Frustration among twelve commuting Pauli strings on five qubits

Each site has a spin ½ with Pauli matrices X, Y, Z, and a string is a product of these. Using the relations among its commuting terms, find the lowest eigenvalue E₀ of
  (a) H = −2X₁Z₂ + Z₄Z₅ − Z₁Y₂Z₃ − 2X₁X₃Z₄ − X₁X₃Z₅ − Z₂X₃Z₅ + Z₃Y₄Y₅ + 2Y₁X₂X₄X₅ + X₁Z₂Z₄Z₅ + X₁Y₃Y₄X₅ − Z₂Y₃X₄Y₅ + 2Z₂Y₃Y₄X₅
  (b) H = −Z₁Z₂ − X₄Z₅ − Y₁Y₂Z₃ − Z₁Y₃X₄ − Z₂Y₃X₄ − Z₂Y₃Z₅ − Z₃Z₄X₅ − X₁Y₂X₃X₄ − X₁Y₂X₃Z₅ − X₁X₂Y₄Y₅ + Y₁Y₂Z₄X₅ + Z₁X₃Z₄Y₅
  (c) H = Z₁Z₂ − Z₄X₅ − X₁Y₂Z₃ − Y₁X₂Z₃ − Z₁X₃Z₄ − Z₂X₃Z₄ − Z₂X₃X₅ − X₁X₂Y₃Z₄ − Y₁X₂Y₄Y₅ − X₁Y₂X₄Z₅ − Y₁X₂X₄Z₅ − Z₂Y₃Y₄Z₅
  (d) H = 2X₁X₂ − 2Z₄Z₅ + Z₁Z₂Z₃ − Y₁Y₂Z₃ − X₁X₃Z₄ − 2X₁X₃Z₅ + 2X₂X₃Z₄ − 2Z₃Y₄X₅ − 2Z₃X₄Y₅ − Z₁Z₂Y₄X₅ − 2Y₁Y₂Y₄X₅ + X₁Y₃Y₄Y₅

(a) Give each string the sign that H favours: g₁ = X₁Z₂, g₂ = −Z₄Z₅, g₃ = Z₁Y₂Z₃, g₄ = X₁X₃Z₄, g₅ = X₁X₃Z₅, g₆ = Z₂X₃Z₅, g₇ = −Z₃Y₄Y₅, g₈ = −Y₁X₂X₄X₅, g₉ = −X₁Z₂Z₄Z₅, g₁₀ = −X₁Y₃Y₄X₅, g₁₁ = Z₂Y₃X₄Y₅, g₁₂ = −Z₂Y₃Y₄X₅. With the projectors uₖ = (1 − gₖ)/2,
  H = −16 + 4u₁ + 2u₂ + 2u₃ + 4u₄ + 2u₅ + 2u₆ + 2u₇ + 4u₈ + 2u₉ + 2u₁₀ + 2u₁₁ + 4u₁₂.

Where a product is −1, at least one factor is −1. Among the frustrated products are
  g₂g₄g₅ = (−X₁X₃Z₅)(X₁X₃Z₅) = −1, so u₂ + u₄ + u₅ ≥ 1
  g₆g₇g₁₂ = (Z₂Y₃Y₄X₅)(−Z₂Y₃Y₄X₅) = −1, so u₆ + u₇ + u₁₂ ≥ 1
  g₃g₄g₈g₁₂ = (−Y₁Y₂Y₃Z₄)(−Y₁X₂X₄X₅)(−Z₂Y₃Y₄X₅) = (Z₂Y₃Y₄X₅)(−Z₂Y₃Y₄X₅) = −1, so u₃ + u₄ + u₈ + u₁₂ ≥ 1
With weights 2, 2 and 2 they add up to 2u₂ + 2u₃ + 4u₄ + 2u₅ + 2u₆ + 2u₇ + 2u₈ + 4u₁₂ ≥ 6. No coefficient exceeds H's, so E₀ ≥ −16 + 6 = −10.

The strings g₁, g₂, g₃, g₄ and g₇ are independent, so some state has g₁ = g₂ = g₃ = 1, g₄ = g₇ = −1. In it
  g₅ = −g₂g₄ = 1
  g₆ = −g₁g₂g₄ = 1
  g₈ = −g₁g₂g₃g₇ = 1
  g₉ = g₁g₂ = 1
  g₁₀ = g₂g₄g₇ = 1
  g₁₁ = g₁g₄g₇ = 1
  g₁₂ = g₁g₂g₄g₇ = 1
It pays for g₄ and g₇, and has energy −16 + 4 + 2 = −10. The bounds meet, so E₀ = −10.

(b) Let g₁ = Z₁Z₂, g₂ = X₄Z₅, g₃ = Y₁Y₂Z₃, g₄ = Z₁Y₃X₄, g₅ = Z₂Y₃X₄, g₆ = Z₂Y₃Z₅, g₇ = Z₃Z₄X₅, g₈ = X₁Y₂X₃X₄, g₉ = X₁Y₂X₃Z₅, g₁₀ = X₁X₂Y₄Y₅, g₁₁ = −Y₁Y₂Z₄X₅, g₁₂ = −Z₁X₃Z₄Y₅. Then
  H = −12 + 2u₁ + 2u₂ + 2u₃ + 2u₄ + 2u₅ + 2u₆ + 2u₇ + 2u₈ + 2u₉ + 2u₁₀ + 2u₁₁ + 2u₁₂.

Among the frustrated products are
  g₉g₁₁g₁₂ = (Z₁X₃Z₄Y₅)(−Z₁X₃Z₄Y₅) = −1, so u₉ + u₁₁ + u₁₂ ≥ 1
  g₆g₇g₈g₁₀ = (−Z₂X₃Z₄Y₅)(X₁Y₂X₃X₄)(X₁X₂Y₄Y₅) = (−X₁X₂Y₄Y₅)(X₁X₂Y₄Y₅) = −1, so u₆ + u₇ + u₈ + u₁₀ ≥ 1
With weights 2 and 2 they add up to 2u₆ + 2u₇ + 2u₈ + 2u₉ + 2u₁₀ + 2u₁₁ + 2u₁₂ ≥ 4, so E₀ ≥ −12 + 4 = −8.

The strings g₁, g₂, g₃, g₄ and g₇ are independent, so some state has g₁ = g₂ = g₃ = g₄ = g₇ = 1. In it
  g₅ = g₁g₄ = 1
  g₆ = g₁g₂g₄ = 1
  g₈ = g₃g₄ = 1
  g₉ = g₂g₃g₄ = 1
  g₁₀ = −g₁g₂g₃g₇ = −1
  g₁₁ = −g₃g₇ = −1
  g₁₂ = g₂g₄g₇ = 1
It pays for g₁₀ and g₁₁, and has energy −12 + 2 + 2 = −8. The bounds meet, so E₀ = −8.

(c) Let g₁ = −Z₁Z₂, g₂ = Z₄X₅, g₃ = X₁Y₂Z₃, g₄ = Y₁X₂Z₃, g₅ = Z₁X₃Z₄, g₆ = Z₂X₃Z₄, g₇ = Z₂X₃X₅, g₈ = X₁X₂Y₃Z₄, g₉ = Y₁X₂Y₄Y₅, g₁₀ = X₁Y₂X₄Z₅, g₁₁ = Y₁X₂X₄Z₅, g₁₂ = Z₂Y₃Y₄Z₅. Then
  H = −12 + 2u₁ + 2u₂ + 2u₃ + 2u₄ + 2u₅ + 2u₆ + 2u₇ + 2u₈ + 2u₉ + 2u₁₀ + 2u₁₁ + 2u₁₂.

Among the frustrated products are
  g₁g₃g₄ = (−Y₁X₂Z₃)(Y₁X₂Z₃) = −1, so u₁ + u₃ + u₄ ≥ 1
  g₁g₅g₆ = (−Z₂X₃Z₄)(Z₂X₃Z₄) = −1, so u₁ + u₅ + u₆ ≥ 1
  g₃g₆g₈ = (−X₁X₂Y₃Z₄)(X₁X₂Y₃Z₄) = −1, so u₃ + u₆ + u₈ ≥ 1
  g₄g₅g₈ = (−X₁X₂Y₃Z₄)(X₁X₂Y₃Z₄) = −1, so u₄ + u₅ + u₈ ≥ 1
With weights 1, 1, 1 and 1 they add up to 2u₁ + 2u₃ + 2u₄ + 2u₅ + 2u₆ + 2u₈ ≥ 4, so E₀ ≥ −12 + 4 = −8.

The strings g₁, g₂, g₃, g₅ and g₉ are independent, so some state has g₁ = −1, g₂ = g₃ = g₅ = g₉ = 1. In it
  g₄ = −g₁g₃ = 1
  g₆ = −g₁g₅ = 1
  g₇ = −g₁g₂g₅ = 1
  g₈ = g₁g₃g₅ = −1
  g₁₀ = −g₁g₂g₉ = 1
  g₁₁ = g₂g₉ = 1
  g₁₂ = g₂g₃g₅g₉ = 1
It pays for g₁ and g₈, and has energy −12 + 2 + 2 = −8. The bounds meet, so E₀ = −8.

(d) Let g₁ = −X₁X₂, g₂ = Z₄Z₅, g₃ = −Z₁Z₂Z₃, g₄ = Y₁Y₂Z₃, g₅ = X₁X₃Z₄, g₆ = X₁X₃Z₅, g₇ = −X₂X₃Z₄, g₈ = Z₃Y₄X₅, g₉ = Z₃X₄Y₅, g₁₀ = Z₁Z₂Y₄X₅, g₁₁ = Y₁Y₂Y₄X₅, g₁₂ = −X₁Y₃Y₄Y₅. Then
  H = −19 + 4u₁ + 4u₂ + 2u₃ + 2u₄ + 2u₅ + 4u₆ + 4u₇ + 4u₈ + 4u₉ + 2u₁₀ + 4u₁₁ + 2u₁₂.

Among the frustrated products are
  g₁g₃g₄ = (−Y₁Y₂Z₃)(Y₁Y₂Z₃) = −1, so u₁ + u₃ + u₄ ≥ 1
  g₅g₉g₁₂ = (X₁Y₃Y₄Y₅)(−X₁Y₃Y₄Y₅) = −1, so u₅ + u₉ + u₁₂ ≥ 1
With weights 2 and 2 they add up to 2u₁ + 2u₃ + 2u₄ + 2u₅ + 2u₉ + 2u₁₂ ≥ 4, so E₀ ≥ −19 + 4 = −15.

The strings g₁, g₂, g₃, g₅ and g₈ are independent, so some state has g₁ = g₂ = g₅ = g₈ = 1, g₃ = −1. In it
  g₄ = −g₁g₃ = 1
  g₆ = g₂g₅ = 1
  g₇ = g₁g₅ = 1
  g₉ = g₂g₈ = 1
  g₁₀ = −g₃g₈ = 1
  g₁₁ = −g₁g₃g₈ = 1
  g₁₂ = −g₂g₅g₈ = −1
It pays for g₃ and g₁₂, and has energy −19 + 2 + 2 = −15. The bounds meet, so E₀ = −15.